Frustrating spins 1 on a ring of 9

All 9 sites have spin s = 1. H = Σ J Sᵢ·Sⱼ over 9 bonds:
J = 1 on 1–2, 1–9, 3–4, 4–5, 5–6, 6–7, 7–8, 8–9
J = x on 2–3
As x rises from 0, bound the first point x* at which the ground state's total spin changes.

Bounds are rounded outwards (lower ones down, upper ones up), and the intercepts and slopes of the states' lines are rounded up. Percentages come from the printed bounds.

Write H = A + xB. For x ≤ 0, Lieb–Mattis applies to the sublattices {1,4,6,8} and {2,3,5,7,9}, of spins 4×1 = 4 and 5×1 = 5, so S = 1. Let E be the lowest energy with S = 1, and F that of the other 9 sectors. Certified diagonalization (0.4 s) gives, at x = 0:
S | multiplets | energy ≥ | slope ⟨B⟩ ≤
0 | 232 | −11.221 | −1.077
1 | 603 | −11.433 | 0.493
2 | 750 | −10.512 | 0.625
3 | 672 | −9.155 | 0.739
4 | 468 | −7.342 | 0.825
The 5 sectors left out have energy ≥ −5.122.

Split B into solvable pieces:
  S₂·S₃ ≥ −1×(1 + 1) = −2
So B ≥ −2. By Weyl, F ≥ −11.221 − 2x while E's state at x = 0 gives E ≤ −11.432 + 0.493x, so x* ≥ 0.211/2.493 ≥ 0.0846.

E and F are concave, so they lie above their chords and below their states' lines ⟨A⟩ + x⟨B⟩. The spin holds while one of E's lines is under F's chords, and has changed once one of F's lines is under E's chords. A coarse scan first finds the spin changed at x = 0.5, so start there.
x = 0.5: E ≥ −11.335 with line −11.231 − 0.205x, and F ≥ −11.814 (S = 0) with line −11.177 − 1.272x.
  −11.432 + 0.493x minus F's chord is −0.211 at 0 and 0.6285 at 0.5, so x* ≥ 0.5×0.211/0.8395 ≥ 0.125.
  S = 0's line from x = 0, −11.22 − 1.077x, minus E's chord is 0.213 at 0 and −0.4235 at 0.5, so x* ≤ 0.5×0.213/0.6365 ≤ 0.168.
x = 0.15: E ≥ −11.37 with line −11.421 + 0.349x, and F ≥ −11.388 (S = 0) with line −11.214 − 1.153x.
  −11.421 + 0.349x minus F's chord is −0.2 at 0 and 0.01935 at 0.15, so x* ≥ 0.15×0.2/0.21935 ≥ 0.1367.
  −11.214 − 1.153x minus E's chord is 0.219 at 0 and −0.01695 at 0.15, so x* ≤ 0.15×0.219/0.23595 ≤ 0.1393.
x = 0.138: E ≥ −11.3736 with line −11.4235 + 0.3618x, and F ≥ −11.374 (S = 0) with line −11.2155 − 1.1477x.
  −11.4235 + 0.3618x minus F's chord is −0.2025 at 0 and 0.0004284 at 0.138, so x* ≥ 0.138×0.2025/0.2029284 ≥ 0.1377.
  −11.2155 − 1.1477x minus E's chord is 0.2175 at 0 and −0.0002826 at 0.138, so x* ≤ 0.138×0.2175/0.2177826 ≤ 0.1379.

So 0.1377 ≤ x* ≤ 0.1379. The width is 0.15% of the lower end, and Weyl's bound reached 61% of that end. To first order in x, S = 0 would cross at (−11.221 + 11.433)/(0.493 + 1.077) ≈ 0.135. Classical spins start to cant near 0.125. Further diagonalization finds a ground state with S = 0 at x = 0.139, 0.5, 1, 1.5, 2, 3 and 5; S = 1 at x = 10.